Spin-3/2 Ising model on the hcp lattice, with J₁, J₁′, J₂ and D

The infinite hcp lattice consists of the integer points (x, y, z) with x − y ≡ 0 mod 3 for even z and x − y ≡ 1 mod 3 for odd z, with metric R² = x² + xy + y² + 2z². Each site has a doubled spin S = ±1 or ±3, and H = Σ J SᵢSⱼ + Σ D Sᵢ², counting each pair once, with couplings labelled by symmetry class.

class | R² | example | pairs per site
1 | 3 | (0,0,0) to (1,1,0), Δz = 0 | 3
1′ | 3 | (0,0,0) to (1,0,1), Δz = ±1 | 3
2 | 6 | (0,0,0) to (0,2,1) | 3

Bound the ground-state energy per site, E₀, for (J₁, J₁′, J₂, D) = (3, 1, 1, 7), (4, −3, −1, 12), (10, 6, 1, 20), (6, −5, −2, 7), (6, 5, 2, 1), (5, 1, 1, 5) and (12, 10, 5, 17).

With spatial averages Q = ⟨S²⟩ and C = ⟨SᵢSⱼ⟩, the energy per site is E = 3J₁C₁ + 3J₁′C₁′ + 3J₂C₂ + DQ. An inequality that holds in every state of a small cluster can be averaged over all the cluster's symmetry images. That makes it a linear constraint on these moments in any configuration, periodic or not. Below, a, b, c, … are the values on a cluster's sites, in order, and brackets give the classes of their pairs. Each step adds a constraint that the last optimum violates, and minimizes E again. The steps were picked from a wider search, with the final certificate known.

For (3, 1, 1, 7), E = 7Q + 9C₁ + 3C₁′ + 3C₂. Term by term, E ≥ −128 at the moments (Q, C₁, C₁′, C₂) = (1, −9, −9, −9).
On the pair a (0,0,0), b (1,1,0) [in class 1], ⟨(a+b)²⟩ = 2Q + 2C₁, so L₁ = Q + C₁ ≥ 0. It was −8 at the last optimum; now linear programming gives E ≥ −72 at (9, −9, −9, −9).
On the right triangle a (0,0,0), b (1,1,0), c (0,2,1) [ab in class 1; bc in 1′; ac in 2], ⟨(a+b+c)²⟩ = 3Q + 2C₁ + 2C₁′ + 2C₂ ≥ 1, as the sum is odd, so L₂ = −1 + 3Q + 2C₁ + 2C₁′ + 2C₂ ≥ 0. It was −28; now E ≥ −30 at (9, −9, −9, 5).
On (0,0,0), (1,1,0), (−1,2,0) [all pairs in class 1], (a+b+c)² ≥ 1 gives L₃ = −1 + 3Q + 6C₁ ≥ 0. It was −28; now E ≥ −2 at (9, −13/3, −9, 1/3).
On the sites of L₃, ab + ac + bc ≥ −9 in all 4³ states, so L₄ = 3 + C₁ ≥ 0. It was −4/3; now E ≥ −2/3 at (19/3, −3, −9, 3).
On the square a (0,0,0), b (1,1,0), c (−1,1,1), d (0,2,1) [ab, cd in 1; ac, bd in 1′; ad, bc in 2], ⟨(a+b+c+d)²⟩ = 4Q + 4C₁ + 4C₁′ + 4C₂, so L₅ = Q + C₁ + C₁′ + C₂ ≥ 0. It was −8/3; now E ≥ 2 at (1, −1/3, −9, 25/3).
The certificate is E − 2 = L₃ + 3L₅ + (−1 + Q), in which no term is negative. From above, a search of periodic cells suggests S = −1 where x + y + z ≡ 0 mod 2; otherwise S = +1 (4-site cell). Per cell SᵢSⱼ sums to −4 over 12, 4 over 12 and −12 over 12 pairs, and the moments are (1, −1/3, 1/3, −1), so E₀ = 2.
Relative to the ordering energy (a uniformly random configuration’s energy minus this one’s), 35 − 2 = 33, the gap went 394%, 224%, 97%, 12%, 8.1%, 0, and dropping one constraint reopens it to 24% (L₃) or 8.1% (L₅). The simpler choice of S = −1 where z ≡ 1 mod 2; otherwise S = +1 (2-site cell) has moments (1, 1, −1, −1), so the certificate's nonzero term is L₃ = 8, and it lies 8 above the lower bound.

For (4, −3, −1, 12), E = 12Q + 12C₁ − 9C₁′ − 3C₂. With L₁ to L₅, E ≥ −100 at (1, −1/3, 9, 9).
On (0,0,0), (1,1,0), (1,0,1) [ab in 1; ac, bc in 1′], (a+b−c)² ≥ 1 gives L₆ = −1 + 3Q + 2C₁ − 4C₁′ ≥ 0. It was −104/3; now E ≥ −22 at (1, −1/3, 1/3, 9).
On the sites of L₂, (a+b−c)² ≥ 1 gives L₇ = −1 + 3Q + 2C₁ − 2C₁′ − 2C₂ ≥ 0. It was −52/3; now E ≥ 4 at (1, −1/3, 1/3, 1/3).
On a (0,0,0), b (1,1,0), c (−1,2,0), d (1,0,1), e (0,2,1) [ab, ac, bc, de in 1; ad, bd, be, ce in 1′; ae, cd in 2], ⟨(a+b+c−d−e)²⟩ = 5Q + 8C₁ − 8C₁′ − 4C₂ ≥ 1, so L₈ = −1 + 5Q + 8C₁ − 8C₁′ − 4C₂ ≥ 0. It was −8/3; now E ≥ 6 at (1, −1/3, 1/3, −1/3).
The certificate is E − 6 = (3/4)L₃ + (3/4)L₆ + (3/4)L₈ + (15/4)(−1 + Q). Take S = −1 where y ≡ 0, 1 mod 4; otherwise S = +1 (8-site cell). Per cell SᵢSⱼ sums to −8 over 24, 8 over 24 and −8 over 24 pairs, which matches the optimum, so E₀ = 6.
Relative to the ordering energy, 60 − 6 = 54, the gap went 196%, 52%, 3.7%, 0, and dropping one constraint reopens it to 2.2% (L₃), 14% (L₆) or 3.7% (L₈). For general couplings the multipliers are (2J₁ + J₁′ + 2J₂)/4 on L₃, (6J₂ − 3J₁′)/4 on L₆, −3J₂/4 on L₈ and (6J₁′ + 4D − 6J₁ − 9J₂)/4 on (−1 + Q). Varying J₁′ alone, the proof holds for −11/2 ≤ J₁′ ≤ −2. Above −2 the structure is beaten by S = −1 where x + y ≡ 0 mod 2; otherwise S = +1 (4-site cell), with moments (1, −1/3, −1/3, 1).

For (10, 6, 1, 20), E = 20Q + 30C₁ + 18C₁′ + 3C₂. With L₁ to L₈, E ≥ −127 at (1, −1/3, −9, 25/3).
On the sites of L₆, (a+b+c)² ≥ 1 gives L₉ = −1 + 3Q + 2C₁ + 4C₁′ ≥ 0. It was −104/3; now E ≥ −55/3 at (19/3, −3, −3, −1/3).
On the regular tetrahedron a (2,−1,0), b (0,0,0), c (1,1,0), d (1,0,1) [ab, ac, bc in 1; ad, bd, cd in 1′], ⟨(a+b+c+d)²⟩ = 4Q + 6C₁ + 6C₁′, so L₁₀ = 2Q + 3C₁ + 3C₁′ ≥ 0. It was −16/3; now E ≥ 3 at (1, −1/3, −1/3, −1/3).
On the sites of L₈, ⟨(a+b+c+d+e)²⟩ = 5Q + 8C₁ + 8C₁′ + 4C₂ ≥ 1, so L₁₁ = −1 + 5Q + 8C₁ + 8C₁′ + 4C₂ ≥ 0. It was −8/3; now E ≥ 5 at (1, −1/3, −1/3, 1/3).
The certificate is E − 5 = 2L₃ + 4L₁₀ + (3/4)L₁₁ + (9/4)(−1 + Q). Take S = −1 where y + 2z ≡ 0, 1 mod 4; otherwise S = +1 (8-site cell). Per cell SᵢSⱼ sums to −8 over 24, −8 over 24 and 8 over 24 pairs, which matches the optimum, so E₀ = 5.
Relative to the ordering energy, 100 − 5 = 95, the gap went 139%, 25%, 2.1%, 0, and dropping one constraint reopens it to 2.1% (L₃), 9.8% (L₁₀) or 2.1% (L₁₁). For general couplings the multipliers are (J₁ − J₁′)/2 on L₃, J₁′ − 2J₂ on L₁₀, 3J₂/4 on L₁₁ and (J₂ + 4D − 6J₁ − 2J₁′)/4 on (−1 + Q). Varying J₂ alone, the proof holds for 0 ≤ J₂ ≤ 3. Below 0 the structure is beaten by S = −1 where x + y ≡ 0 mod 2; otherwise S = +1 (4-site cell), with moments (1, −1/3, −1/3, 1). Above 3 it is beaten by S = −1 where x + y + z ≡ 0 mod 2; otherwise S = +1 (4-site cell), with moments (1, −1/3, 1/3, −1).

For (6, −5, −2, 7), E = 7Q + 18C₁ − 15C₁′ − 6C₂. With L₁ to L₁₁, E ≥ −36 at (9, −3, 5, −5).
On the sites of L₁₀, ⟨(a+b+c−d)²⟩ = 4Q + 6C₁ − 6C₁′, so L₁₂ = 2Q + 3C₁ − 3C₁′ ≥ 0. It was −6; now E ≥ −30 at (9, −3, 3, −1).
On the regular octahedron a (0,0,0), b (1,1,0), c (−1,2,0), d (1,0,1), e (−1,1,1), f (0,2,1) [ab, ac, bc, de, df, ef in 1; ad, ae, bd, bf, ce, cf in 1′; af, be, cd in 2], ⟨(d+e+f−a−b−c)²⟩ = 6Q + 12C₁ − 12C₁′ − 6C₂, so L₁₃ = Q + 2C₁ − 2C₁′ − C₂ ≥ 0. It was −2; now E ≥ −18 at (9, −3, 3, −3).
The certificate is E + 18 = 3L₄ + L₁₂ + 6L₁₃ + (9 − Q). Take S = −3 where y ≡ 0, 1 mod 4; otherwise S = +3 (8-site cell). Per cell SᵢSⱼ sums to −72 over 24, 72 over 24 and −72 over 24 pairs, which matches the optimum, so E₀ = −18.
Relative to the ordering energy, 35 + 18 = 53, the gap went 34%, 23%, 0, and dropping one constraint reopens it to 7.5% (L₄), 11% (L₁₂) or 23% (L₁₃). As C₁′ = 3 + L₄ − (1/3)L₁₂ − (2/3)(9 − Q), any configuration within ε of E₀ has 3 − (2/3)ε ≤ C₁′ ≤ 3 + (1/3)ε.

For (6, 5, 2, 1), E = Q + 18C₁ + 15C₁′ + 6C₂. With L₁ to L₁₃, E ≥ −84 at (9, −3, −3, 1).
On the sites of L₁₃, ⟨(a+b+c+d+e+f)²⟩ = 6Q + 12C₁ + 12C₁′ + 6C₂, so L₁₄ = Q + 2C₁ + 2C₁′ + C₂ ≥ 0. It was −2; now E ≥ −72 at (9, −3, −3, 3).
The certificate is E + 72 = 3L₄ + L₁₀ + 6L₁₄ + 7(9 − Q). Take S = −3 where y + 2z ≡ 0, 1 mod 4; otherwise S = +3 (8-site cell). Per cell SᵢSⱼ sums to −72 over 24, −72 over 24 and 72 over 24 pairs, which matches the optimum, so E₀ = −72.
Relative to the ordering energy, 5 + 72 = 77, the gap went 16%, 0, and dropping one constraint reopens it to 5.2% (L₄), 7.8% (L₁₀) or 16% (L₁₄). The simpler choice of S = −3 where x + y + z ≡ 0 mod 2; otherwise S = +3 (4-site cell) has moments (9, −3, 3, −9), so the certificate's nonzero term is L₁₀ = 18, and it lies 18 above the lower bound.

For (5, 1, 1, 5), E = 5Q + 15C₁ + 3C₁′ + 3C₂. With L₁ to L₁₄, E ≥ −18 at (19/3, −3, 11/9, −25/9).
The certificate is E + 18 = 6L₄ + L₁₂ + 3L₁₄. Take S = −3 where x + y + z ≡ 0 mod 2; otherwise S = +3 (4-site cell). Per cell SᵢSⱼ sums to −36 over 12, 36 over 12 and −108 over 12 pairs, and the moments are (9, −3, 3, −9), so E₀ = −18.
Relative to the ordering energy, 25 + 18 = 43, dropping one constraint reopens the gap to 19% (L₄), 12% (L₁₂) or 10% (L₁₄). The simpler choice of S = −1 where z ≡ 1 mod 2; otherwise S = +1 (2-site cell) has moments (1, 1, −1, −1), so the certificate's nonzero terms are L₄ = 4 and L₁₂ = 8, and it lies 6·4 + 8 = 32 above the lower bound.

For (12, 10, 5, 17), E = 17Q + 36C₁ + 30C₁′ + 15C₂. With L₁ to L₁₄, E ≥ −16/3 at (19/3, −3, −11/9, 19/9).
The certificate is E + 16/3 = (2/3)L₃ + 2L₄ + 15L₁₄. Take S = −1 where 2x + 3z ≡ 1 mod 6; S = +1 for 0; S = −3 for 3, 4; otherwise S = +3 (6-site cell). Per cell SᵢSⱼ sums to −54 over 18, −2 over 18 and −2 over 18 pairs, and the moments are (19/3, −3, −1/9, −1/9), so E₀ = −16/3.
Relative to the ordering energy, 85 + 16/3 = 271/3, dropping one constraint reopens the gap to 0.74% (L₃), 3.0% (L₄) or 27% (L₁₄). The simpler choice of S = −3 where x + y + z ≡ 0 mod 2; otherwise S = +3 (4-site cell) has moments (9, −3, 3, −9), so the certificate's nonzero term is L₃ = 8, and it lies (2/3)·8 = 16/3 above the lower bound.

The searches whose results were kept took 0.4 s.